A gap from dropping squares of the density: one S–H σ bond and one lone pair of the sulfonium ion

The sulfonium ion (H₃S⁺, SMILES [SH3+]). Bond lengths in Å: S–H3 1.36. We keep 4 electrons in 3 delocalized RHF/cc-pVDZ orbitals, named by their main parts, and freeze the other 14. Filled in the mean field: 1 = σ(S–H3) + sp(S), 2 = σ(S–H3) − sp(S). Empty: 3 = σ*(S–H3).
H = Σ h_pq E_pq + ½ Σ (pq|rs) (E_pq E_rs − δ_qr E_ps), where E_pq = a†_p↑ a_q↑ + a†_p↓ a_q↓. It is defined by these rounded integrals, in millihartree, with h_pq = h_qp and (pq|rs) = (qp|rs) = (rs|pq). Any others are small, and are set to zero.
h11 = −2521, h22 = −2137, h33 = −1630, h12 = −6, h13 = −139, h23 = 6
(11|11) = 591, (11|22) = 464, (11|33) = 501, (22|22) = 490, (22|33) = 422, (33|33) = 533
(12|12) = 103, (13|13) = 89, (23|23) = 79
(11|12) = 38, (11|13) = 46, (11|23) = −36, (22|12) = −32, (22|13) = 20, (22|23) = 27, (33|12) = 76, (33|13) = −36, (33|23) = −68
(12|13) = −39, (12|23) = −53, (13|23) = 47

The aim is a proved window on the lowest singlet level, with a gap that comes from an operator below H whose levels can be written down. The exact low levels and their states were computed first, by diagonalization. No proof relies on them, but they were used to pose the problem, and help to choose where to start, which bounds to try or keep and when to stop. A ket such as |2ud⟩ is the normalized, spin-adapted configuration with those occupations n1, n2, …, where u and d are single electrons that raise and lower the running spin by ½ (Condon–Shortley phases, creators in orbital order). Numbers are shown rounded, so 0.00 need not be exactly zero, and bounds are rounded outwards. Any number whose inputs aren't all shown comes from unrounded values, and a list of the lowest or largest may stop within a tie.

Setting up
E₁ ≤ E₂ ≤ … are the levels of H on the 6 singlet configurations of 4 electrons.
Measure energies from ⟨220|H|220⟩ = 2h11 + 2h22 + (11|11) + (22|22) + 4(11|22) − 2(12|12) = −2·2521 − 2·2137 + 591 + 490 + 4·464 − 2·103 = −6585. The mean field of |220⟩, F_pq = h_pq + Σ_r n_r [(pq|rr) − ½(pr|rq)], has F11 = −1105, F22 = −822 and F33 = 48.
The lowest diagonal energies:
  |220⟩ at 0
  ⟨2ud|H|2ud⟩ = F33 − F22 − (22|33) + 2(23|23) = 48 + 822 − 422 + 2·79 = 606
  ⟨u2d|H|u2d⟩ = F33 − F11 − (11|33) + 2(13|13) = 48 + 1105 − 501 + 2·89 = 830
  |202⟩ at 1233, |ud2⟩ at 1445

A trial state for E₁
Let ψ be the normalized lowest state in a trial space of selected configurations, with the mean μ (an upper bound), the residual r = (H − μ)ψ and the variance σ² = |r|². Select |220⟩. Then μ = 0.0 and σ² = 18600. Adding a configuration f, with residual r and Δ = H_ff − μ, should lower μ by the second-order gain √(Δ²/4 + r²) − Δ/2 ≈ r²/Δ. Each addition cancels its share of σ², but brings new residuals.
Candidates to add:
  |202⟩: r = 79, Δ = 1233, gain 5.0, share 34%
  |ud2⟩: r = −66.5, Δ = 1445, gain 3.05, share 24%
  |022⟩: r = 89, Δ = 1604, gain 4.9, share 43%
Add |202⟩ and |ud2⟩, the best two of these for μ. Then μ = −9.38 and σ² = 7600. Choosing by gain gives μ = −9.3, σ² = 6850. If the first level is E and the second is at least β > μ, then ⟨(H − E)(H − β)⟩ ≥ 0 gives Temple's bound E ≥ μ − σ²/(β − μ), whose last term is the loss.

Dropping every square
For any occupations ν, put ρ_pp = n_p − ν_p and, for p < q, ρ_pq = E_pq + E_qp. With a and b running over these pairs, H = c + Σ u_a ρ_a + W, where W = ½ Σ (a|b) ρ_a ρ_b and u_pq = h_pq + Σ_r [ν_r (pq|rr) − ½(pr|rq)]. Any part of W with a positive definite matrix is a sum of squares and can be dropped, as in Onsager's argument.
Take ν from |220⟩, so that u_pq = F_pq + ½ Σ_r (ν_r − 1)(pr|rq):
  u11 = −1105 + ½(591 + 103 − 89) = −802.5
  u22 = −822 + ½(103 + 490 − 79) = −565
  u33 = 48 + ½(89 + 79 − 533) = −134.5
  u12 = 0 + ½(38 − 32 − 47) = −20.5
  u23 = 0 + ½(−39 + 27 + 68) = 28
  u13 = 14.5
There W has the mean ½ Σ (pq|pq)⟨ρ_pq²⟩ = 89 + 79 = 168, so c = −168. The matrix (a|b) is positive definite, by an exact check, so W ≥ 0. That leaves the one-electron operator 2567 + Σ u_pq E_pq. Rotating the orbitals to diagonalize u turns its diagonal into −804.7, −564.9 and −132.4. The lowest fillings in this sector:
  220, one singlet: 2567 − 2·804.68 − 2·564.89 = −172.1
  211, one singlet: −172.14 + 564.9 − 132.43 = 260.3
  121, one singlet: −172.14 + 804.7 − 132.43 = 500.1
So E₁ ≥ −173 and E₂ ≥ 260. With β = 260, E₁ ≥ −9.38 − 7600/269 = −37.7.

Keeping the Coulomb terms
For a diagonal bound, keep back C = ½κ Σ (pp|qq) ρ_pp ρ_qq − ½η Σ ρ_pp² from W, and borrow ½ε ρ_pq² for each p < q, with ε large enough that the rest is positive definite given Σ ρ_pp = 0. Since ρ_pq is at most m = 2 − |n_p + n_q − 2| in size, H is at least the diagonal B = c + Σ u_pp ρ_pp + C − Σ |u_pq| m − ½ε Σ m². Scan 21 pairs of κ and η. With β for level 2 of B, these rows have the best pair and some others:
  κ = 0 and η = 0: ε = 0, β = 171.5
  κ = 0.5 and η = 80: ε = 0, β = 136
  κ = 0.8 and η = 80: ε = 0, β = 163
  κ = 1 and η = 20: ε = 419.5, β = −1017.5
  κ = 1 and η = 40: ε = 125.5, β = −155.5
  κ = 1 and η = 80: ε = 0, β = 181
  κ = 1 and η = 160: ε = 0, β = 101
With κ = 1 and η = 80, an exact check allows ε = 0, and B is lowest in this sector for these occupations:
  220, one singlet: −168 + 0 + 0 − 85 + 0 = −253
  211, one singlet: −168 + 430.5 + 9.5 − 91 + 0 = 181
  121, one singlet: −168 + 668 − 19 − 77.5 + 0 = 403.5
So E₁ ≥ −253 and E₂ ≥ 181. With β = 181, E₁ ≥ −9.38 − 7600/190 = −49.4.

Giving the squares back to the lowest configurations
On |220⟩ and |2ud⟩, B is −253 and 181, whereas H_ff is 0 and 606. On the rest, B ≥ 403. Of three such sets of lowest configurations that were tried, this one best combines a wide gap with a small matrix.
Let i and j run over a model space, and on the span of the other configurations let H be at least a diagonal matrix with entries b_f > e. Completing the square in their amplitudes folds them into the effective Hamiltonian M_ij = H_ij − Σ_f H_if H_fj/(b_f − e) (Löwdin's partitioning). As H − e has no more negative eigenvalues than M − e, and M falls as e rises, level k is at least the lesser of e and M's k-th eigenvalue.
Fold into |220⟩ and |2ud⟩, with b_f = B_f and e = 400. This e is a round value near the best one, which was found numerically. The largest terms:
  |202⟩: couplings 79, −134; H_ff = 1233, b_f − e = 234
  |u2d⟩: couplings 0, 18; H_ff = 830, b_f − e = 3.5
  |ud2⟩: couplings −66, 3; H_ff = 1445, b_f − e = 431.5
  |022⟩: couplings 89, 55; H_ff = 1604, b_f − e = 622
Then:
  M11 = 0 − 79²/234 − 89²/622 − 66²/431.5 = −50
  M22 = 606 − 18²/3.5 − 134²/234 − 55²/622 − … = 431
  M12 = 0 + 79·134/234 − 89·55/622 + 66·3/431.5 = 38
M's lower triangle:
  |220⟩: −50
  |2ud⟩: 38, 431
Its eigenvalues are −53 and 434. So E₂ ≥ 400. With β = 400, E₁ ≥ −9.38 − 7600/409 = −28.0.
Keeping squares within bonds was also tried, and gives β = 198 (computed), so it isn't used.

Improving the trial state for E₁
Candidates to add:
  |022⟩: r = 0.996·89 − 0.072·103 + 0.055·95 = 86.45, Δ = 1613, gain 4.6, share 98%
Add it. Then μ = −14.039 and σ² = 40.0. So E₁ ≥ −14.03898 − 40.0/414 = −14.136.

Result
So E₁ lies in [−14.136, −14.038], a window of 0.098. Diagonalization gives E₁ = −14.1047 and E₂ = 564 (computed).
Temple's loss with each β, for the states with σ² = 7600 and 40.0:
  no squares kept, β = 260: 28 and 0.15
  Coulomb terms, β = 181: 40 and 0.21
  folding, β = 400: 19 and 0.097
  the exact E₂, β = 564: 13 and 0.069

A second case: 3 electrons in a doublet, with the same Hamiltonian

The aim is a proved window on the lowest doublet level, with a gap that comes from an operator below H whose levels can be written down. Again the exact levels and states were used to pose the problem, and help to choose where to start, which bounds to try or keep and when to stop.

Setting up
E₁ ≤ E₂ ≤ … are the levels of H on the 8 doublet configurations of 3 electrons.
Measure energies from ⟨2u0|H|2u0⟩ = 2h11 + h22 + (11|11) + 2(11|22) − (12|12) = −2·2521 − 2137 + 591 + 2·464 − 103 = −5763. The mean field of |2u0⟩ has F11 = −1517.5, F22 = −1067, F33 = −334.5, F12 = 16, F13 = −46.5 and F23 = −13.5.
The lowest diagonal energies:
  |2u0⟩ at 0
  ⟨u20|H|u20⟩ = F22 − F11 + ½(22|22) − (11|22) + ½(12|12) = −1067 + 1517.5 + ½·490 − 464 + ½·103 = 283
  ⟨20u|H|20u⟩ = F33 − F22 + ½(22|22) − (22|33) + ½(23|23) = −334.5 + 1067 + ½·490 − 422 + ½·79 = 595
  ⟨uud|H|uud⟩ = F33 − F11 − (11|33) − ½(12|12) + 1.5(13|13) + (23|23) = −334.5 + 1517.5 − 501 − ½·103 + 1.5·89 + 79 = 843

A trial state for E₁
Select |2u0⟩. Then μ = 0.0 and σ² = 20900.
Candidates to add:
  |uud⟩: r = 89.4, Δ = 843, gain 9.4, share 38%
  |u02⟩: r = −47, Δ = 1428, gain 1.5, share 11%
  |02u⟩: r = 39, Δ = 1114, gain 1.4, share 7%
  |0u2⟩: r = 89, Δ = 1664, gain 4.7, share 38%
Add |uud⟩ and |0u2⟩, the best two of these for μ. Then μ = −12.8 and σ² = 4430.

Dropping every square
Take ν from |2u0⟩, so that u_pq = F_pq + ½ Σ_r (ν_r − 1)(pr|rq):
  u11 = −1517.5 + ½(591 − 89) = −1266.5
  u22 = −1067 + ½(103 − 79) = −1055
  u33 = −334.5 + ½(89 − 533) = −556.5
  u13 = −46.5 + ½(46 + 36) = −5.5
  u12 = 11.5, u23 = 1
There W has the mean ½ Σ (pq|pq)⟨ρ_pq²⟩ = ½·103 + 89 + ½·79 = 180, so c = −180. The matrix (a|b) is positive definite, by an exact check, so W ≥ 0. That leaves the one-electron operator 3408 + Σ u_pq E_pq. Rotating the orbitals to diagonalize u turns its diagonal into −1267.2, −1054.4 and −556.5. The lowest fillings in this sector:
  210, one doublet: 3408 − 2·1267.17 − 1054.4 = −180.7
  120, one doublet: −180.7 + 1267.2 − 1054.4 = 32.1
  201, one doublet: −180.7 + 1054.4 − 556.5 = 317.2
So E₁ ≥ −181 and E₂ ≥ 32. With β = 32, E₁ ≥ −12.8 − 4430/44.8 = −112.

Keeping squares within bonds
To keep more, split the orbitals into pieces, and keep back from W some squares within single pieces. Borrow ½ε ρ_pq² for each pair across pieces, with ε the least whole number that makes the rest positive definite given Σ ρ_pp = 0. For such a pair u ρ_pq − ½ε ρ_pq² ≥ −(|u| + ε) m, where m can be n_p + n_q, 2 or 4 − n_p − n_q, and we take these for ν_p + ν_q below, at and above 2. What remains is a sum of independent pieces, whose levels add.
The pieces are (1,3) and orbital 2. With nothing kept, ε = 0 and level 2 is β = 18, with one electron in (1,3) and two electrons in orbital 2. Each round scans a grid of multiples for each square, and a grid of changes to all of them at once. Each row is the best of one scan.
Changing these multiples of squares, with any others as they were (a negative one is borrowed):
  10(ρ13 − 0.5(ρ33 − ρ11))²: ε = 0, β = 30
  10(ρ11 + ρ33)²: ε = 5, β = 13
Keep 10(ρ13 − 0.5(ρ33 − ρ11))². Level 2 then has one electron in (1,3) and two electrons in orbital 2. Another round finds nothing worth keeping.
Keeping 10(ρ13 − 0.5(ρ33 − ρ11))², an exact check allows ε = 0. The pairs across pieces take c to −192.5 and the u_pp to −1255, −1044.5 and −557.5. Each piece's levels, for 0, 1, 2, … electrons:
  (1,3): 2520; 1267, 1986; singlets 19, 745, 1459 and triplet 707.5; −546, 173; −1105
  orbital 2: 1044.5; 0; −1044.5
The lowest sums that can be a doublet:
  nothing excited: −192.5 + 19.1 + 0 = −173.4
  one electron in (1,3) and two electrons in orbital 2: −192.5 + 1266.6 − 1044.5 = 29.6
  three electrons in (1,3) and no electrons in orbital 2: −192.5 − 545.9 + 1044.5 = 306.1
So E₁ ≥ −174 and E₂ ≥ 29. With β = 29, E₁ ≥ −12.8 − 4430/41.8 = −119.

Keeping the Coulomb terms
Scan 21 pairs of κ and η. With β for level 2 of B, these rows have the best pair and some others:
  κ = 0 and η = 0: ε = 0, β = 12.5
  κ = 0.5 and η = 0: ε = 92.5, β = −227
  κ = 0.8 and η = 0: ε = 496, β = −2433
  κ = 1 and η = 5: ε = 2205, β = −12680
  κ = 1 and η = 10: ε = 1014, β = −5539
  κ = 1 and η = 20: ε = 419.5, β = −1982
  κ = 1 and η = 40: ε = 125.5, β = −327.5
With κ = 0 and η = 0, an exact check allows ε = 0, and B is lowest in this sector for these occupations:
  210, one doublet: −180 + 0 + 0 − 23.5 + 0 = −203.5
  120, one doublet: −180 + 211.5 + 0 − 19 + 0 = 12.5
  201, one doublet: −180 + 498.5 + 0 − 29.5 + 0 = 289
So E₁ ≥ −204 and E₂ ≥ 12. With β = 12, E₁ ≥ −12.8 − 4430/24.8 = −192.

Giving the squares back to the lowest configurations
On |2u0⟩ and |u20⟩, B is −203.5 and 12.5, whereas H_ff is 0 and 283. On the rest, B ≥ 288. Of four such sets of lowest configurations that were tried, this one best combines a wide gap with a small matrix.
Fold into |2u0⟩ and |u20⟩, with b_f = B_f and e = 220. This e is a round value near the best one, which was found numerically. The largest terms:
  |20u⟩: couplings −27, 53; H_ff = 595, b_f − e = 69
  |uud⟩: couplings 89, −3.7; H_ff = 843, b_f − e = 274
  |udu⟩: couplings −23, −53; H_ff = 881, b_f − e = 274
  |u02⟩: couplings −47, 79; H_ff = 1428, b_f − e = 789.5
  |0u2⟩: couplings 89, −47; H_ff = 1664, b_f − e = 996.5
Then:
  M11 = 0 − 89²/274 − 27²/69 − 89²/996.5 − … = −56
  M22 = 283 − 53²/69 − 53²/274 − 79²/789.5 − … = 218
  M12 = 0 + 27·53/69 + 47·79/789.5 − 23·53/274 + … = 30
M's lower triangle:
  |2u0⟩: −56
  |u20⟩: 30, 218
Its eigenvalues are −59 and 221. So E₂ ≥ 220. With β = 220, E₁ ≥ −12.8 − 4430/233 = −31.9.

Improving the trial state for E₁
Candidates to add:
  |20u⟩: r = −0.994·27 + 0.097·58 − 0.046·39 = −23, Δ = 608, gain 0.87, share 12%
  |udu⟩: r = −0.994·23.3 − 0.0455·147 − 0.097·8.7 = −30.7, Δ = 894, gain 1.1, share 21%
  |u02⟩: r = −0.994·47 + 0.097·72 − 0.0455·99 = −44.2, Δ = 1441, gain 1.4, share 44%
  |02u⟩: r = 0.994·39 − 0.097·57.6 − 0.046·35 = 31.6, Δ = 1127, gain 0.885, share 23%
Add |udu⟩, |u02⟩ and |02u⟩, the best three of these for the window. Then μ = −16.09 and σ² = 376. So E₁ ≥ −16.09 − 376/236 = −17.69. Stop short of the aim, a window of at most 0.2 on E₁, as at most two more configurations could mix in.

Result
So E₁ lies in [−17.69, −16.09], a window of 1.6. Diagonalization gives E₁ = −16.867 and E₂ = 255 (computed).
Temple's loss with each β, for the states with σ² = 4430 and 376:
  no squares kept, β = 32: 99 and 7.8
  squares within bonds, β = 29: 110 and 8.3
  Coulomb terms, β = 12: 180 and 13
  folding, β = 220: 19 and 1.6
  the exact E₂, β = 255: 17 and 1.4